Entropy of the five-colouring problem on a two-dimensional net with coordination 2 and 4

The infinite net has sites A, B, C and D in each cell (x,y). The bonds are A–B, A–B(−1,0), A–C, A–D(−1,−1), B–D, B–D(0,−1), C–D and their translates, where a bare letter means cell 0. Each site has one of the colours a, b, c, d, e, and δᵢⱼ is 1 for equal colours and 0 otherwise. The Boltzmann weight has a factor (1 − δᵢⱼ) for each bond. Z sums these weights on a box of N sites with free boundaries. Bound p = lim (ln Z)/N, the entropy per site.

Bounds are rounded outwards (lower ones down, upper ones up). Gaps and percentages come from the printed numbers.

Label sublattices by y mod 2, and give the states a, b, c, d, e independent probabilities (0, 0, 0, 0, 1) on A₀ and D₀; (0, 1/2, 0, 1/2, 0) on A₁ and D₁; (1/2, 0, 1/2, 0, 0) on B; (1/4, 1/4, 1/4, 1/4, 0) on C₀; (1/3, 0, 1/3, 0, 1/3) on C₁, which breaks no exclusion. No state has an entropy above p, so p ≥ 0.6571.

Order the sites by y, then x, then letter, and write the weight as a product of one factor W per site, which depends on that site and on a few earlier ones, its shield. Summing over the last site turns its W into a number R(shield), and so on backwards, so each site multiplies Z by between min R and max R. Moving a positive factor from some sites in one W to their translates in another leaves p unchanged, and can make R more even. Each site is numbered 0, and its shield 1, 2, … is the first k of its list, but always includes those before the semicolon, with which it interacts.
A: B(−1,0), D(−1,−1); D(0,−1), D(1,−1), D(−1,0), D(2,−1), D(−2,0)
B: A, D(0,−1); D(1,−1), D(−1,0), D(2,−1), D(−2,0), D(3,−1)
C: A; B, D(−1,0), D(1,−1), D(−2,0), D(0,−1), D(2,−1)
D: C, B; D(−1,0), D(1,−1), D(−2,0), D(0,−1), D(2,−1)
Shield states are listed up to permuting the colours. States that break an exclusion within the shield cannot occur, and are left out.

With nothing moved, only the sites that interact with site 0 matter.
A: With the exclusion already obeyed on 1–2, W = (1 − δ₀₁)(1 − δ₀₂), and R = 3 always.
B: W = (1 − δ₀₁)(1 − δ₀₂), so R(aa) = 4, R(ab) = 3.
C: W = (1 − δ₀₁), and R = 4 always.
D: W = (1 − δ₀₁)(1 − δ₀₂), so R(aa) = 4, R(ab) = 3.
Hence 3 × 3 × 4 × 3 ≤ e^(4p) ≤ 3 × 4 × 4 × 4, and 1.170 ≤ p ≤ 1.315.

At k = 2, move factors from 1,2 of D to 0,2 of C.
A: With the exclusion already obeyed on 1–2, W = (1 − δ₀₁)(1 − δ₀₂), and R = 3 always.
B: W = (1 − δ₀₁)(1 − δ₀₂), so R(aa) = 4, R(ab) = 3.
C: With the exclusion already obeyed on 1–2, W = (1 − δ₀₁) · (4/3)^δ₀₂, and R = 4/3 + 3 = 13/3 always.
D: W = (1 − δ₀₁)(1 − δ₀₂) · (3/4)^δ₁₂, and R = 4×3/4 = 3 always.
Hence 3 × 3 × 13/3 × 3 ≤ e^(4p) ≤ 3 × 4 × 13/3 × 3, and 1.190 ≤ p ≤ 1.263.

At k = 3, move factors from 1,3 of A to 0,3 of B; 2,3 of A to 3,0 of D; 1,2 of B to 0,3 of A; 2,3 of B to 3,0 of D and 1,2 of D to 0,2 of C.
A: With the exclusion already obeyed on 1–2, W = (1 − δ₀₁)(1 − δ₀₂) · (11/10)^(δ₁₃ + δ₂₃) · (13/10)^δ₀₃, and R = 3×11/10 = 33/10 always.
B: W = (1 − δ₀₁)(1 − δ₀₂) · (10/11)^δ₀₃ · (10/13)^δ₁₂ · (29/30)^δ₂₃, so R(aaa) = 4×29/39 = 116/39, R(aab) = 100/143 + 3×10/13 = 430/143, R(aba) = 3, R(abb) = 3×29/30 = 29/10, R(abc) = 10/11 + 2 = 32/11.
C: With the exclusion already obeyed on 1–2, W = (1 − δ₀₁) · (4/3)^δ₀₂, and R = 4/3 + 3 = 13/3 always.
D: W = (1 − δ₀₁)(1 − δ₀₂) · (10/11)^δ₀₃ · (30/29)^δ₀₃ · (3/4)^δ₁₂, so R(aaa) = R(aba) = R(abb) = 4×0.750 = 3.000, R(aab) = 0.705 + 3×0.750 = 2.955, R(abc) = 0.940 + 2 = 2.940.
Hence, rounding outwards, 33/10 × 29/10 × 13/3 × 2.940 ≤ e^(4p) ≤ 33/10 × 430/143 × 13/3 × 3.000, and 1.200 ≤ p ≤ 1.215.

Next, arbitrary moved factors are optimized for each side separately, the lower one by a local search. The upper bound is then the Markov entropy decomposition, which replaces the entropy per site by that of a site given its shield. Gaps are relative to Δ ≈ 1.21, the midpoint of the best bounds.
k | shield states | p ≥ | p ≤ | gap/Δ | time
1 | 6 | 1.170 | 1.315 | 12% | 0.07 s
2 | 6 | 1.190 | 1.263 | 6.0% | 0.07 s
3 | 16 | 1.203 | 1.215 | 0.99% | 0.09 s
4 | 50 | 1.2032 | 1.2082 | 0.41% | 0.1 s
5 | 168 | 1.2060 | 1.2078 | 0.15% | 0.2 s
6 | 578 | 1.20625 | 1.20673 | 0.040% | 0.5 s
7 | 2,514 | 1.20644 | 1.20661 | 0.014% | 6 s

The Bethe approximation, 1.2189, lies 1.0% of Δ above the best upper bound. At k = 6, the upper bound is 1.315 with nothing moved, no better with one-site factors, 1.20838 with pairs, 1.20685 with triples and 1.20673 with four-site factors, as with all factors.